Weighted clusters for a compass-type model on a six-coordinated hexagonal net, K = (1, 0.6)

Spins 1/2 with Pauli matrices σ = (X, Y, Z) sit on an infinite six-coordinated hexagonal net. Its 3D cell has six sites (A1 to A6), and A2(0,−1,0) is A2 shifted by (0,−1,0) cells. Each cell's 18 bonds form two symmetry classes:
class 1, K₁ = 1: x-bonds A1–A2, A1–A2(0,−1,0), A1–A3, A1–A3(−1,−1,0), A2–A3, A2–A3(−1,0,0), A4–A5, A4–A5(−1,0,0), A4–A6, A4–A6(0,1,0), A5–A6, A5–A6(1,1,0) (making sheets)
class 2, K₂ = 0.6: y-bonds A1–A5, A2–A6, A3–A4; z-bonds A1–A4(0,−1,−1), A2–A5(−1,0,−1), A3–A6(1,1,−1) (making chains)
H = Σ K σᵞᵢσᵞⱼ counts each bond once. Here γ is the bond's own axis. Bound the ground-state energy per site, e.

Bounds are rounded outwards (lower ones down, upper ones up), and a tiny safety margin can shift even round values. Gaps and percentages come from the printed numbers.

Let k₁, k₂ be the means of ⟨σᵞσᵞ⟩ over each class. Then e = 2k₁ + 0.6 k₂. A symmetry that permutes the bonds' axes permutes X, Y and Z with them, by a rotation that includes time reversal if the permutation is odd. A site's half of its bonds splits by axis into anticommuting sums, with norms (2, 0.3, 0.3) at A1. Their squares add, so e ≥ −√(2² + 0.3² + 0.3²) ≥ −2.0446.

Any state bounds e from above. These repeat a unit along the given cell vectors, perhaps with commuting or disjoint gates on top, so that interval arithmetic can evaluate them on the infinite lattice.
optimized unit | repeated by | e ≤
six unentangled spins | (1,0,0) (0,1,0) (0,0,1) | −0.7666
six spins with 18 commuting gates exp(−iθSᶻSᶻ), one a bond, in local axes | (1,0,0) (0,1,0) (0,0,1) | −0.8120
two 12-site clusters | (2,0,0) (0,2,0) (0,0,1) | −0.7666
two 12-site clusters joined by four 4-site, two 3-site and one 2-site gate | (2,0,0) (0,2,0) (0,0,1) | −0.8018

For Anderson's cluster bound, spread one cell's total couplings, 12 for k₁ and 3.6 for k₂, over the matching terms in a cluster, to make an operator W. Averaged over its symmetry copies, ⟨W⟩ = 6e in the ground state, so e ≥ λ/6 for its lowest eigenvalue λ. The weights can be tuned, and other terms added with weights that cancel over equivalent places, since neither changes that average. These are six of 47 clusters tried with tuned weights, each the best trade-off of bound and simplicity in its size range, except IV, picked as a weaker contrast:
I, a class-1 bond with three of its nine neighbours: A1, A2, A3, A3(−1,−1,0), A6
II, A1 with its six neighbours: A1, A3, A2(0,−1,0), A2, A3(−1,−1,0), A5, A4(0,−1,−1)
III, A1 with its six neighbours and two further sites: A1, A3, A2(0,−1,0), A2, A3(−1,−1,0), A5, A4(0,−1,−1), A4, A5(−1,−1,−1)
IV, a class-1 triangle with six of its twelve neighbours: A1, A2, A3, A4, A5, A6, A1(0,1,0), A2(1,0,0), A3(−1,−1,0)
V, A1 with its six neighbours and four further sites: A1, A3, A2(0,−1,0), A2, A3(−1,−1,0), A5, A4(0,−1,−1), A6, A6(0,0,−1), A4, A5(−1,−1,−1)
VI, a class-1 triangle with nine of its twelve neighbours: A1, A2, A3, A4, A5, A6, A1(0,1,0), A2(1,0,0), A3(−1,−1,0), A2(0,−1,0), A3(−1,0,0), A1(1,1,0)

The table has certified lower bounds on e, with the number of free weights in brackets. The gap is from a row's best bound to the best trial state's energy, relative to that energy's magnitude, 0.8120.
cluster | sites | bonds by class | equal weights | tuned weights | added pair terms | added four-site terms | gap | seconds
I | 5 | 4+1 | −1.6001 | −1.1054 (3) | −1.1054 (10) | none free | 36% | 0.1
II | 7 | 6+2 | −1.0910 | −0.9698 (2) | −0.9698 (6) | none free | 19% | 0.2
III | 9 | 8+4 | −1.1706 | −0.9571 (4) | −0.9571 (18) | not run | 18% | 0.6
IV | 9 | 9+3 | −1.2810 | −1.0894 (2) | −1.0894 (7) | not run | 34% | 0.3
V | 11 | 12+6 | −1.0214 | −0.9514 (7) | −0.9514 (33) | not run | 17% | 6
VI | 12 | 15+3 | −1.1444 | −1.0432 (4) | −1.0432 (18) | not run | 28% | 3
On V, tuned weights close 33% of the gap from −1.0214 and added pair terms none. The 7 sites of II beat the 9 of IV by 0.1196.

Number the sites of V from 1 to 11. Each row's terms share its weight evenly.
for | terms | equal weight | mean in a ground state of that W | tuned weight
k₁ | 1–2, 1–3 | 2 | −0.292 | 4.01
k₁ | 1–4, 1–5 | 2 | −0.292 | 4.01
k₁ | 2–4, 3–5 | 2 | −0.340 | 3.13
k₁ | 6–8, 7–9 | 2 | −0.305 | 0.3
k₁ | 6–10, 7–11 | 2 | −0.305 | 0.32
k₁ | 8–10, 9–11 | 2 | −0.340 | 0.23
k₂ | 1–6, 1–7 | 1.2 | −0.479 | 3.12
k₂ | 2–10, 3–11 | 1.2 | −0.752 | 0.24
k₂ | 4–8, 5–9 | 1.2 | −0.752 | 0.24
Equal weights let k₂ be −0.752 on 2–10 but −0.479 on the equivalent 1–6. Tuning gives these two terms the weights 0.12 and 1.6, and both means become −0.518 in a mixture of the tuned W's lowest states. With these rounded weights, interval Cholesky factorization proves W ≥ −5.7097, so e ≥ −0.9517. The table's −0.9514 comes from a separate certificate, with the weights tuned to seven decimals.

The best lower bound is the table's entry for V with tuned weights, whose certificate isn't printed. So −0.9514 ≤ e ≤ −0.8120, which is 0.0454 to 0.1848 below the unentangled state's −0.7666.
uncertified mean | optimum of cluster V | best trial state | difference × coefficient in e
k₁ | −0.3203 | −0.3138 | 0.0130
k₂ | −0.5179 | −0.3073 | 0.1264
The last column adds up to 0.1394, which is cluster V's gap.

Retuning cluster V, without added terms, at other values of K₂ gives these bounds, beside its uncertified means:
K₂ | e ≥ | k₁ | k₂
0 | −0.6667 | −0.33 | −0.01
0.2 | −0.7551 | −0.33 | −0.46
0.4 | −0.8504 | −0.33 | −0.49
0.8 | −1.0573 | −0.31 | −0.54
1 | −1.1672 | −0.30 | −0.56
1.4 | −1.3968 | −0.29 | −0.59
Used as a trial state at another K₂, the original ground state has energy e + (k₂)(K₂ − 0.6), which can't be below that row's bound. Since e ≤ −0.8120, K₂ = 1.4 gives k₂ ≥ (−1.3968 + 0.8120)/0.8 ≥ −0.731 and K₂ = 0 gives k₂ ≤ (−0.6667 + 0.8120)/(−0.6) ≤ −0.242.